A one-dimensional complex A₂BC with contact forces

The real line holds two bosons A of mass 1 and charge −1, one particle B of mass 3 and charge −1 and one particle C of mass 1 and charge 6. H = Σpᵢ²/2mᵢ + Σgᵢⱼδ(xᵢ − xⱼ) over six pairs (ħ = 1), with the charges' products g(AA) = 1, g(AB) = 1, g(AC) = −6 and g(BC) = −6. Is A₂BC stable, and where is the bottom E of its spectrum?

Decimal bounds, including those on the margin of stability, are rounded outwards (lower ones down, upper ones up). Percentages come from the printed bounds.

A pair of reduced mass μ has the cusp exp(−κ|x|), with κ = −μg: κ(AA) = −1 × 1/2 = −1/2, κ(AB) = −1 × 3/4 = −3/4, κ(AC) = 6 × 1/2 = 3 and κ(BC) = 6 × 3/4 = 9/2. So AC is bound at −½ × 3 × 6 = −9 and BC is bound at −½ × 9/2 × 6 = −27/2.

Hall–Post: the internal kinetic energy is the sum of the pairs' relative ones with weights (mᵢ + mⱼ)/6, and each weight divides that pair's energy. Dropping the AA and AB repulsion leaves E ≥ −2 × 9/(1/3) − (27/2)/(2/3) = −297/4 = −74.2500.

Barta: E is at least the least Hψ/ψ of any positive ψ. The product ψ of the six cusps cancels every δ, and decays in each gap at the rate a = Σκ of the pairs spanning it. With vᵢ = −∂ᵢ ln ψ/mᵢ, the six orderings up to reflection have
ordering | a | v | Hψ/ψ = −Σ½mv² | probability
AABC | 7/4, 9/2, 21/2 | −7/4, −11/4, −2, 21/2 | −49/32 − 121/32 − 6 − 441/8 = −1063/16 | 25/312
AACB | 7/4, 9/2, 3 | −7/4, −11/4, 3/2, 1 | −49/32 − 121/32 − 9/8 − 3/2 = −127/16 | 175/624
ABAC | 7/4, 25/4, 21/2 | −7/4, −3/2, −17/4, 21/2 | −49/32 − 27/8 − 289/32 − 441/8 = −1105/16 | 3/52
ABCA | 7/4, 25/4, 7/4 | −7/4, −3/2, 9/2, 7/4 | −49/32 − 27/8 − 81/8 − 49/32 = −265/16 | 9/26
ACAB | 7/4, 25/4, 3 | −7/4, −9/2, 13/4, 1 | −49/32 − 81/8 − 169/32 − 3/2 = −295/16 | 21/104
BAAC | 3, 25/4, 21/2 | −1, −13/4, −17/4, 21/2 | −3/2 − 169/32 − 289/32 − 441/8 = −1135/16 | 7/208
The least value, in BAAC, proves E ≥ −1135/16 = −70.9375. The probabilities go as 1/Πa, and averaging gives E ≤ −9725/416 ≤ −23.3774.

The v need not be a gradient. Squaring ∂ᵢ + mᵢvᵢ proves E ≥ −max Σ½mv² whenever the separation speeds of two neighbours, before and after their exchange, add up to at least −2g: −2 for AA, −2 for AB, 12 for AC and 12 for BC. The optimum rounds to this, with v reversed and negated in mirror images.
ordering | v | Σ½mv²
AABC | −1.14, −2.14, −1.33, 7.27 | 32.0194
AACB | −3.78, −4.78, −0.41, 2.99 | 32.0626
ABAC | −0.75, −0.84, −3.65, 6.94 | 32.0827
ABCA | −2.76, −2.13, 3.87, 5.28 | 32.0418
ACAB | −5.28, −3.47, 4.16, 1.53 | 32.1238
BAAC | −0.41, −2.32, −3.32, 6.87 | 32.053
In ABCA, for instance, AB has 0.63 − 2.63 = −2 with BACA, BC has 6 + 6 = 12 with ACBA and CA has 1.41 + 10.59 = 12 with ABAC. Hence E ≥ −32.1238.

For an upper bound, let the rate in a gap depend freely on the two groups that it separates: a = 3.2 for A–ABC, 5.3 for B–A₂C, 8.6 for C–A₂B, 6.1 for A₂–BC and 7.3 for AB–AC.
ordering | probability | v | Σ½mv² | contacts Σga
AABC | 0.1322 | −3.2, −2.9, −5/6, 8.6 | 47.35 | 3.2 + 6.1 − 51.6 = −42.3
AACB | 0.2145 | −3.2, −2.9, 0.8, 53/30 | 14.33 | 3.2 − 36.6 − 31.8 = −65.2
ABAC | 0.1105 | −3.2, −41/30, −1.3, 8.6 | 45.75 | 3.2 + 7.3 − 51.6 = −41.1
ABCA | 0.2969 | −3.2, −41/30, 4.1, 3.2 | 21.45 | 3.2 − 43.8 − 19.2 = −59.8
ACAB | 0.1792 | −3.2, −4.1, 2, 53/30 | 20.21 | −19.2 − 43.8 + 5.3 = −57.7
BAAC | 0.0667 | −53/30, −2, −1.3, 8.6 | 44.51 | 5.3 + 7.3 − 51.6 = −39
The unrounded entries give E ≤ −27.4720, and sums of 3, 8 and 24 such functions, with identical particles told apart and then symmetrized, give −27.9492, −28.4969 and −28.7392 (1.2 s).

Against E ≤ −28.7392, relative gaps are 158% for Hall–Post, 147% for Barta and 12% for the unrounded v, whose bound is −32.0612 (20 ms). Dropping the AA repulsion lowers that to −33.396. Dropping the AB repulsion lowers that to −35.465. Uncertified, the optimum's multipliers (and the trial state) give probability 0.238 (0.289) to ABCA, 0.147 (0.192) to AACB and 0.144 (0.162) to ACAB, the trial state's three likeliest orderings, while ⟨δ⟩ is 1.15 (1.52) for AA, 1.39 (1.95) for AB, 3.27 (2.94) for AC and 4.81 (4.59) for BC.

The same bound on the fragments gives thresholds of at least −23.3114 for A + ABC, at least −17.8769 for B + A₂C, −27/2 for A₂ + BC, −9 for AB + AC and 0 for C + A₂B. So A₂BC is stable, by at least 5.4278, or about 19% of |E|.